# Turning a rounded numerical certificate into a proof: one N–O π bond and one lone pair of nitrosamine with its H4–N1–N2–O dihedral at 90°

Nitrosamine (H₂N₂O, SMILES NN=O, with its heavy atoms numbered from the left), turned about its N1–N2 bond so that the dihedral H4–N1–N2–O is 90° (from 0°). Bond lengths in Å: N2–O 1.22. We keep 4 electrons in 3 localized RHF/cc-pVDZ orbitals, and freeze the other 20. Filled in the mean field: 1 = π(N2–O), 2 = p(O). Empty: 3 = π*(N2–O).

H = Σ h_pq E_pq + ½ Σ (pq|rs) (E_pq E_rs − δ_qr E_ps), where E_pq = a†_p↑ a_q↑ + a†_p↓ a_q↓. It is defined by these rounded integrals, in units of 10 millihartree, with h_pq = h_qp and (pq|rs) = (qp|rs) = (rs|pq). Any others are zero.
h11 = −226, h22 = −245, h33 = −181, h13 = 37
(11|11) = 57, (11|22) = 57, (11|33) = 56, (22|22) = 79, (22|33) = 52, (33|33) = 61
(12|12) = 2, (13|13) = 18, (23|23) = 2
(11|13) = −5, (22|13) = −17, (33|13) = 2
(12|23) = −2

Proved bounds are rounded outwards, and the gaps between them come from the printed numbers. Means, estimates and other approximate numbers below are rounded one at a time, so a list of them can miss its exact total in the last digit, and one that shows as zero may just be small.

Let E be the lowest energy of 4 electrons with total spin 0. A numerical solver can find a sum of squares that nearly equals H − L, but its output is inexact, so it proves nothing as it stands. The aim is to repair it while giving up as little of L as possible. We keep very few digits here, so that the cost of each step shows.

## A trial state

H is small enough to diagonalize numerically, so we use the ground state and its energy to choose a short trial state, allowing up to nine configurations and 30 determinants in all. For an upper bound, mix these configurations, where |↑2↓⟩ means a†_1↑ a†_2↑ a†_2↓ a†_3↓ acting on the vacuum, and so on:
φ1 = |220⟩
φ2 = |022⟩
φ3 = |↑2↓⟩ − |↓2↑⟩
The determinant |220⟩ has the energy −2·226 − 2·245 + 57 + 79 + 4·57 − 2·2 = −582. By the Slater–Condon rules, the lower triangle of ⟨φi|H + 582|φj⟩ is
φ1: 0
φ2: 18, 74
φ3: 0, 14, 104
Take ψ = 100 φ1 − 24 φ2 + 3 φ3. Then ⟨ψ|H + 582|ψ⟩ = −44856 and ⟨ψ|ψ⟩ = 10594, so E ≤ −582 − 44856/10594 ≤ −586.23.

## The solver's answer

Let e_pqrs = E_pq E_rs − δ_qr E_ps, n_p = E_pp and T_pq = E_pq + E_qp, with numbers in place of subscripts, as in e1123, let N count the electrons, and let S² be the square of their total spin. P_pp = a_p↓ a_p↑ and P_pq = a_q↓ a_p↑ + a_p↓ a_q↑ remove singlet pairs. R_pq = (√2 a_q↑ a_p↑, a_q↓ a_p↑ + a_q↑ a_p↓, √2 a_q↓ a_p↓) removes a triplet pair. Products of vectors are summed over their components. We give the solver a small penalty, refined over three runs, that favours using fewer operators. Here we let the solver use only the P and R and their adjoints. The solver says that H − L ≈ Σ G_XY X†Y + Z, with L = −586.28, where
Z = (N − 4)(−90.7 + 19.2 n1 + 35 n2 − 2.6 n3 − 10.3 T13) − 0.8 S²
vanishes on the states in question. G should be positive semidefinite, which would make the first part a sum of squares. It has these blocks, shown by their lower triangles.

Block 1:
P11: 3.3
P22: 0.3, 0
P33: 14.4, 1.5, 64
P13: 2.3, 0.2, 10, 1.6

Block 2:
P11†: 14.3
P22†: 1.7, 7.9
P33†: 3.6, 0.5, 1
P13†: 3, −2.2, 2.3, 26.6

Block 3:
P12†: 1.9
P23†: −4.4, 10.2

Block 4:
R12†: 0.6
R23†: 2.4, 9

Block 5:
R13†: 10.9

## What is wrong with it

First, the identity isn't exact. To find the error ε = H − L − Z − Σ G X†Y, put everything in normal order, using
P_pr†P_qs = e_pqrs + e_psrq, halved for each P with two equal indices
R_pr†R_qs = e_pqrs − e_psrq
The adjoints of P and R give the same two-electron terms, along with one-electron terms and constants from their commutators. An operator and its adjoint have the same mean in a real state, so we count them together. For example, here are a few coefficients in H, less those in Z and in each block that has them:
e1122: 57 − 54.6 − 1.9 − 0.6 = −0.1
e1133: 56 − 17 − 1.6 − 26.6 − 10.9 = −0.1
e1221: 2 − 0.8 − 1.9 + 0.6 = −0.1
e1322: −34 + 20.6 + 8.8 + 4.8 = 0.2
e1331: 18 − 0.8 − 1.6 − 26.6 + 10.9 = −0.1
Altogether,
ε = −0.12 + 0.2 E11 − 0.4 E13 + 0.1 E22 − 0.1 e1111 − 0.1 e1122 − 0.1 e1133 − 0.1 e1221 + 0.2 e1322 − 0.1 e1331 − 0.05 e2222

Second, an optimal G has eigenvalues at zero, and rounding pushes some of them below it. The blocks' lowest eigenvalues, rounded down and checked exactly, are −0.052, −0.005, 0.001, −0.038 and 10.9.

## The crudest repair

The mean of each E is at most 2 in size, and that of each e at most 4. Adding up the sizes of the coefficients gives ε ≥ −0.12 − 2·0.7 − 4·0.75 = −4.52. A block whose lowest eigenvalue is −η is at least −η Σ X†X, and each X†X is at most its largest eigenvalue:
block 1: Σ X†X ≤ 1 + 1 + 1 + 2 = 5
block 2: Σ X†X ≤ 1 + 1 + 1 + 2 = 5
block 4: Σ X†X ≤ 6 + 6 = 12
So E ≥ −586.28 − 4.52 − 5·0.052 − 5·0.005 − 12·0.038 = −591.541.

## Using the number of pairs

That allows every term of ε to be as bad as the limits of 2 and 4 permit, all at once, although its mean in ψ is only about −0.02. A better way is to treat ε like a Hamiltonian. For a fixed number of particles it is a constant plus a sum over pairs, with its one-particle part shared among each particle's partners. So it is at least that constant, plus the number of singlet pairs times the lowest singlet eigenvalue of that two-particle matrix, and the same for triplets. Here the electrons form 3 singlet and 3 triplet pairs, and the 2 holes 1 and 0. With the eigenvalues rounded down,
by electrons, ε ≥ −0.12 − 3·0.228 + 3·0.019 = −0.747
by holes, ε ≥ −0.22 + 0.038 = −0.182

The same method applies to the sum of the terms −η Σ X†X, whose mean in ψ is about −0.11. By electrons, it is at least −0.481 − 3·0.032 + 3·0.043 = −0.448. By holes, it is at least −0.26 + 0.047 = −0.213. So E ≥ −586.28 − 0.182 − 0.213 = −586.675.

## Letting the pair blocks absorb the errors

An error only matters in the directions where G is nearly zero. Elsewhere G can absorb it for nothing. The blocks of P and R are themselves a two-particle matrix for electrons, and those of their adjoints are one for holes. So add ε, and the terms −η Σ X†X of all the other blocks, to one of these before taking its lowest eigenvalues.
With block 1, by electrons, the sum is at least −0.601 + 3·0.011 + 3·0.062 = −0.382.
With blocks 2, 3, 4 and 5, by holes, the sum is at least −0.48 + 0.347 = −0.133.
So E ≥ −586.28 − 0.133 = −586.413.
We try the remaining repairs only by holes.

## Raising only the cheap diagonal entries

Adding η to every diagonal entry of a block costs η times the mean of Σ X†X. It may be cheaper to raise only the entries that its negative directions need, and among those to prefer an X†X with a small mean in ψ.
In block 1 the means are about 0.94, 1.00, 0.05 and 0.00. Adding 0.06 for P22 and 0.02 for P13 makes it positive.
With these in place of the terms in η, the sum by holes is at least −0.32 + 0.235 = −0.085. So E ≥ −586.28 − 0.085 = −586.365.

## Writing out the squares instead

Another way to make a block positive is to write it as explicit squares. Complete the square on its largest diagonal entry, round the coefficients, and repeat until only rounding errors are left. Squares are positive however they are rounded, and what is left of the block joins ε.
block 1: 64|P33 + 0.23 P11 + 0.02 P22 + 0.16 P13|²
With no terms in η, the sum by holes is then at least −0.408 + 0.388 = −0.02. So E ≥ −586.28 − 0.02 = −586.3.

## What each repair costs

| repair | loss from L, in millihartree |
| --- | --- |
| adding up the sizes | 52.6 |
| counting pairs | 3.95 |
| absorbing the errors | 1.33 |
| raising only the cheap entries | 0.850 |
| writing out the squares | 0.200 |

## Result

So −586.30 ≤ E ≤ −586.23 is proved for this Hamiltonian. The window is 0.07 wide (about 0.70 millihartree). Diagonalizing in floating point gives E ≈ −586.27, which isn't part of the proof.

# The same method for 4 electrons in 3 orbitals of nitrosamine with its H4–N1–N2–O dihedral at 180°

Nitrosamine (H₂N₂O, SMILES NN=O, with its heavy atoms numbered from the left), turned about its N1–N2 bond so that the dihedral H4–N1–N2–O is 180° (from 0°). Bond lengths in Å: N1–N2 1.31; N2–O 1.22. We keep 4 electrons in 3 localized RHF/cc-pVDZ orbitals, and freeze the other 20. Filled in the mean field: 1 = π(N2–O), 2 = p(O). Empty: 3 = π*(N1–N2–O).

H = Σ h_pq E_pq + ½ Σ (pq|rs) (E_pq E_rs − δ_qr E_ps), where E_pq = a†_p↑ a_q↑ + a†_p↓ a_q↓. It is defined by these rounded integrals, in units of 10 millihartree, with h_pq = h_qp and (pq|rs) = (qp|rs) = (rs|pq). Any others are zero.
h11 = −233, h22 = −245, h33 = −162, h13 = −37
(11|11) = 61, (11|22) = 60, (11|33) = 52, (22|22) = 77, (22|33) = 47, (33|33) = 57
(12|12) = 3, (13|13) = 15, (23|23) = 1
(11|13) = 8, (22|13) = 15, (33|13) = −5
(12|23) = 2

Let E be the lowest energy of 4 electrons with total spin 0.

## A trial state

H is small enough to diagonalize numerically, so we use the ground state and its energy to choose a short trial state, allowing up to nine configurations and 30 determinants in all. For an upper bound, mix these configurations, where |↑2↓⟩ means a†_1↑ a†_2↑ a†_2↓ a†_3↓ acting on the vacuum, and so on:
φ1 = |220⟩
φ2 = |022⟩
φ3 = |↑2↓⟩ − |↓2↑⟩
The determinant |220⟩ has the energy −2·233 − 2·245 + 61 + 77 + 4·60 − 2·3 = −584. By the Slater–Condon rules, the lower triangle of ⟨φi|H + 584|φj⟩ is
φ1: 0
φ2: 15, 90
φ3: −2, −28, 106
Take ψ = 50 φ1 − 8 φ2 − φ3. Then ⟨ψ|H + 584|ψ⟩ = −6382 and ⟨ψ|ψ⟩ = 2566, so E ≤ −584 − 6382/2566 ≤ −586.48.

## The solver's answer

Here we let the solver use only the P and R and their adjoints. The solver says that H − L ≈ Σ G_XY X†Y + Z, with L = −586.5, where
Z = (N − 4)(−82.6 + 22.5 n1 + 35.9 n2 − 15 n3 + 13.2 T13) − 2.7 S²
vanishes on the states in question. G should be positive semidefinite, which would make the first part a sum of squares. It has these blocks, shown by their lower triangles.

Block 1:
P11: 2.1
P22: 0.1, 0
P33: 13.2, 0.6, 82.6
P13: −2.6, −0.1, −16.6, 3.3

Block 2:
P11†: 9.9
P22†: 2.9, 1.2
P33†: 1.8, 0.4, 0.4
P13†: −2.6, 2.1, −1.6, 24.4

Block 3:
P12†: 0.3
P23†: 1.9, 11.5

Block 4:
R12†: 0
R23†: 0.1, 13.2

Block 5:
R13†: 15.4

## What is wrong with it

First, the identity isn't exact.
For example, here are a few coefficients in H, less those in Z and in each block that has them:
e1111: 30.5 − 24.525 − 1.05 − 4.95 = −0.025
e1133: 52 − 8.85 − 3.3 − 24.4 − 15.4 = 0.05
e2222: 38.5 − 37.925 − 0.6 = −0.025
e2233: 47 − 22.25 − 11.5 − 13.2 = 0.05
e3333: 28.5 + 12.975 − 41.3 − 0.2 = −0.025
Altogether,
ε = 0.6 − 0.075 E11 − 0.075 E22 − 0.275 E33 − 0.025 e1111 − 0.05 e1122 + 0.05 e1133 − 0.025 e2222 + 0.05 e2233 − 0.025 e3333

Second, an optimal G has eigenvalues at zero, and rounding pushes some of them below it. The blocks' lowest eigenvalues, rounded down and checked exactly, are −0.075, 0, −0.014, −0.001 and 15.4.

## The crudest repair

Adding up the sizes of the coefficients gives ε ≥ 0.6 − 2·0.425 − 4·0.225 = −1.15. A block whose lowest eigenvalue is −η is at least −η Σ X†X, and each X†X is at most its largest eigenvalue:
block 1: Σ X†X ≤ 1 + 1 + 1 + 2 = 5
block 3: Σ X†X ≤ 2 + 2 = 4
block 4: Σ X†X ≤ 6 + 6 = 12
So E ≥ −586.5 − 1.15 − 5·0.075 − 4·0.014 − 12·0.001 = −588.093.

## Using the number of pairs

That allows every term of ε to be as bad as the limits of 2 and 4 permit, all at once, although its mean in ψ is only about 0.00. A better way is to treat ε like a Hamiltonian. Here the electrons form 3 singlet and 3 triplet pairs, and the 2 holes 1 and 0. With the eigenvalues rounded down,
by electrons, ε ≥ 0.6 − 3·0.234 − 3·0.1 = −0.402
by holes, ε ≥ −0.2 + 0.2 = 0

The same method applies to the sum of the terms −η Σ X†X, whose mean in ψ is about −0.15. By electrons, it is at least −0.068 − 3·0.139 + 3·0.011 = −0.452. By holes, it is at least −0.375 + 0.075 = −0.3. So E ≥ −586.5 − 0.3 = −586.8.

## Letting the pair blocks absorb the errors

The blocks of P and R are themselves a two-particle matrix for electrons, and those of their adjoints are one for holes. So add ε, and the terms −η Σ X†X of all the other blocks, to one of these before taking its lowest eigenvalues.
With block 1, by electrons, the sum is at least 0.532 − 3·0.196 − 3·0.085 = −0.311.
With blocks 2, 3, 4 and 5, by holes, the sum is at least −0.575 + 0.293 = −0.282.
So E ≥ −586.5 − 0.282 = −586.782.
We try the remaining repairs only by holes.

## Raising only the cheap diagonal entries

In block 1 the means are about 0.97, 1.00, 0.02 and 0.00. Adding 0.03 for P11, 0.01 for P22 and 0.24 for P13 makes it positive.
With these in place of the terms in η, the sum by holes is at least −0.72 + 0.258 = −0.462. So E ≥ −586.5 − 0.462 = −586.962.

## Writing out the squares instead

block 1: 82.6|P33 + 0.16 P11 + 0.01 P22 − 0.2 P13|²
With no terms in η, the sum by holes is then at least −0.23082 + 0.048 = −0.18282. So E ≥ −586.5 − 0.18282 = −586.68282.

## What each repair costs

| repair | loss from L, in millihartree |
| --- | --- |
| adding up the sizes | 15.9 |
| counting pairs | 3.00 |
| absorbing the errors | 2.82 |
| raising only the cheap entries | 4.62 |
| writing out the squares | 1.83 |

## Result

So, rounding outwards, −586.69 ≤ E ≤ −586.48 is proved for this Hamiltonian. The window is 0.21 wide (about 2.1 millihartree). Diagonalizing in floating point gives E ≈ −586.50, which isn't part of the proof.

# The same method for 2 electrons in 3 orbitals of [1.1.1]propellane with its C5–H10 and C5–H11 bonds stretched to 2.35 Å

[1.1.1]propellane (C₅H₆, SMILES C1C23CC12C3, with its heavy atoms numbered from the left), with its C5–H10 and C5–H11 bonds stretched from 1.08 to 2.35 Å. We keep 2 electrons in 3 localized RHF/6-31G* orbitals, and freeze the other 34. Filled in the mean field: 1 = σ(H10–C5–H11). Empty: 2 = σ*(H10–C5–H11), 3 = p(C5).

H = Σ h_pq E_pq + ½ Σ (pq|rs) (E_pq E_rs − δ_qr E_ps), where E_pq = a†_p↑ a_q↑ + a†_p↓ a_q↓. It is defined by these rounded integrals, in millihartree, with h_pq = h_qp and (pq|rs) = (qp|rs) = (rs|pq). Any others are zero.
h11 = −638, h22 = −556, h33 = −402, h13 = 14
(11|11) = 321, (11|22) = 333, (11|33) = 315, (22|22) = 369, (22|33) = 338, (33|33) = 489
(12|12) = 127, (13|13) = 84, (23|23) = 71
(11|13) = −14, (22|13) = −16, (33|13) = 100
(12|23) = −80

Let E be the lowest energy of 2 electrons with total spin 0.

## A trial state

H is small enough to diagonalize numerically, so we use the ground state and its energy to choose a short trial state, allowing up to nine configurations and 30 determinants in all. For an upper bound, mix these configurations, where |↑0↓⟩ means a†_1↑ a†_3↓ acting on the vacuum, and so on:
φ1 = |200⟩
φ2 = |020⟩
φ3 = |↑0↓⟩ − |↓0↑⟩
φ4 = |002⟩
The determinant |200⟩ has the energy −2·638 + 321 = −955. By the Slater–Condon rules, the lower triangle of ⟨φi|H + 955|φj⟩ is
φ1: 0
φ2: 127, 212
φ3: 0, −160, 628
φ4: 84, 71, 228, 640
Take ψ = 50 φ1 − 25 φ2 − 5 φ3 − 2 φ4. Then ⟨ψ|H + 955|ψ⟩ = −211880 and ⟨ψ|ψ⟩ = 3179, so E ≤ −955 − 211880/3179 ≤ −1021.6.

## The solver's answer

S_pq = ½ a_p† σ a_q, with σ the Pauli matrices, is a spin vector. Here we let the solver use only one-electron operators and the P and R. The solver says that H − L ≈ Σ G_XY X†Y + Z, with L = −1021.7, where
Z = (N − 2)(−511 + 147 n1 + 164 n2 + 139 n3 − 37 T13) − 6 S²
vanishes on the states in question. G should be positive semidefinite, which would make the first part a sum of squares. It has these blocks, shown by their lower triangles.

Block 1:
P11: 23
P22: 25, 34
P33: 67, 69, 202
P13: 44, 29, 134, 130

Block 2:
R12: 20
R23: −25, 32

Block 3:
E12: 122
E21: 51, 21
E23: −108, −45, 96
E32: −1, 0, 1, 0

Block 4:
S11: 4
S13: 30, 208
S22: 3, 18, 2
S31: −2, −11, −1, 1
S33: −1, −4, 0, 0, 0

## What is wrong with it

First, the identity isn't exact. To find the error ε = H − L − Z − Σ G X†Y, put everything in normal order, using
P_pr†P_qs = e_pqrs + e_psrq, halved for each P with two equal indices
R_pr†R_qs = e_pqrs − e_psrq
E_qp†E_rs = e_pqrs + δ_qr E_ps
S_qp†S_rs = ¾ δ_qr E_ps − ¼ e_pqrs − ½ e_psrq
For example, here are a few coefficients in H, less those in Z and in each block that has them:
e1111: 160.5 − 151.5 − 11.5 + 3 = 0.5
e1122: 333 − 314 − 20 + 1.5 = 0.5
e1221: 127 − 6 + 20 − 143 + 3 = 1
e1331: 84 − 6 − 130 + 51.25 = −0.75
e2222: 184.5 − 168.5 − 17 + 1.5 = 0.5
Altogether,
ε = −0.3 − 0.25 E11 − E13 + 0.5 E33 + 0.5 e1111 + 0.5 e1122 + e1221 − e1223 − 2 e1232 + 0.5 e1313 + 0.5 e1322 − 0.75 e1331 + 0.5 e2222 + e2332

Second, an optimal G has eigenvalues at zero, and rounding pushes some of them below it. The blocks' lowest eigenvalues, rounded down and checked exactly, are −0.21, 0.29, −0.56 and −0.98.

## The crudest repair

Adding up the sizes of the coefficients gives ε ≥ −0.3 − 2·1.75 − 4·8.25 = −36.8. A block whose lowest eigenvalue is −η is at least −η Σ X†X, and each X†X is at most its largest eigenvalue:
block 1: Σ X†X ≤ 1 + 1 + 1 + 2 = 5
block 3: Σ X†X ≤ 2 + 2 + 2 + 2 = 8
block 4: Σ X†X ≤ 0.75 + 1.5 + 0.75 + 1.5 + 0.75 = 5.25
So E ≥ −1021.7 − 36.8 − 5·0.21 − 8·0.56 − 5.25·0.98 = −1069.175.

## Using the number of pairs

That allows every term of ε to be as bad as the limits of 2 and 4 permit, all at once, although its mean in ψ is only about 0.2. A better way is to treat ε like a Hamiltonian. Here the electrons form 1 singlet and 0 triplet pairs, and the 4 holes 3 and 3. With the eigenvalues rounded down,
by electrons, ε ≥ −0.3 − 1.62 = −1.92
by holes, ε ≥ 1.7 − 3·2.04 − 3·1.63 = −9.31

The same method applies to the sum of the terms −η Σ X†X, whose mean in ψ is about −2.7. By electrons, it is at least −5.01. By holes, it is at least −1.05 − 3·2.21 − 3·0.59 = −9.45. So E ≥ −1021.7 − 1.92 − 5.01 = −1028.63.

## Letting the pair blocks absorb the errors

The blocks of P and R are themselves a two-particle matrix for electrons, and those of their adjoints are one for holes. So add ε, and the terms −η Σ X†X of all the other blocks, to one of these before taking its lowest eigenvalues.
With blocks 1 and 2, by electrons, the sum is at least −0.3 − 4.4 = −4.7.
So E ≥ −1021.7 − 4.7 = −1026.4.

## Raising only the cheap diagonal entries

In block 3 the means are about 0.39, 1.59, 0.02 and 0.39. Adding 0.1 for E12, 0.6 for E21 and 0.8 for E32 makes it positive.
In block 4 the means are about 0.01, 0.00, 0.00, 1.18 and 0.01. Adding 1.8 for S11, 0.3 for S22 and 1.2 for S33 makes it positive.
With these in place of the terms in η, the sum by electrons is at least −0.3 − 2.89 = −3.19. So E ≥ −1021.7 − 3.19 = −1024.89.

## Writing out the squares instead

block 3: 122|E12 + 0.42 E21 − 0.89 E23 − 0.01 E32|²
block 4: 208|S13 + 0.14 S11 + 0.09 S22 − 0.05 S31 − 0.02 S33|²
With no terms in η, the sum by electrons is then at least −0.3 − 1.79 = −2.09. So E ≥ −1021.7 − 2.09 = −1023.79.

## What each repair costs

| repair | loss from L, in millihartree |
| --- | --- |
| adding up the sizes | 47.5 |
| counting pairs | 6.93 |
| absorbing the errors | 4.70 |
| raising only the cheap entries | 3.19 |
| writing out the squares | 2.09 |

## Result

So, rounding outwards, −1023.8 ≤ E ≤ −1021.6 is proved for this Hamiltonian. The window is 2.2 millihartree wide. Diagonalizing in floating point gives E ≈ −1021.7, which isn't part of the proof.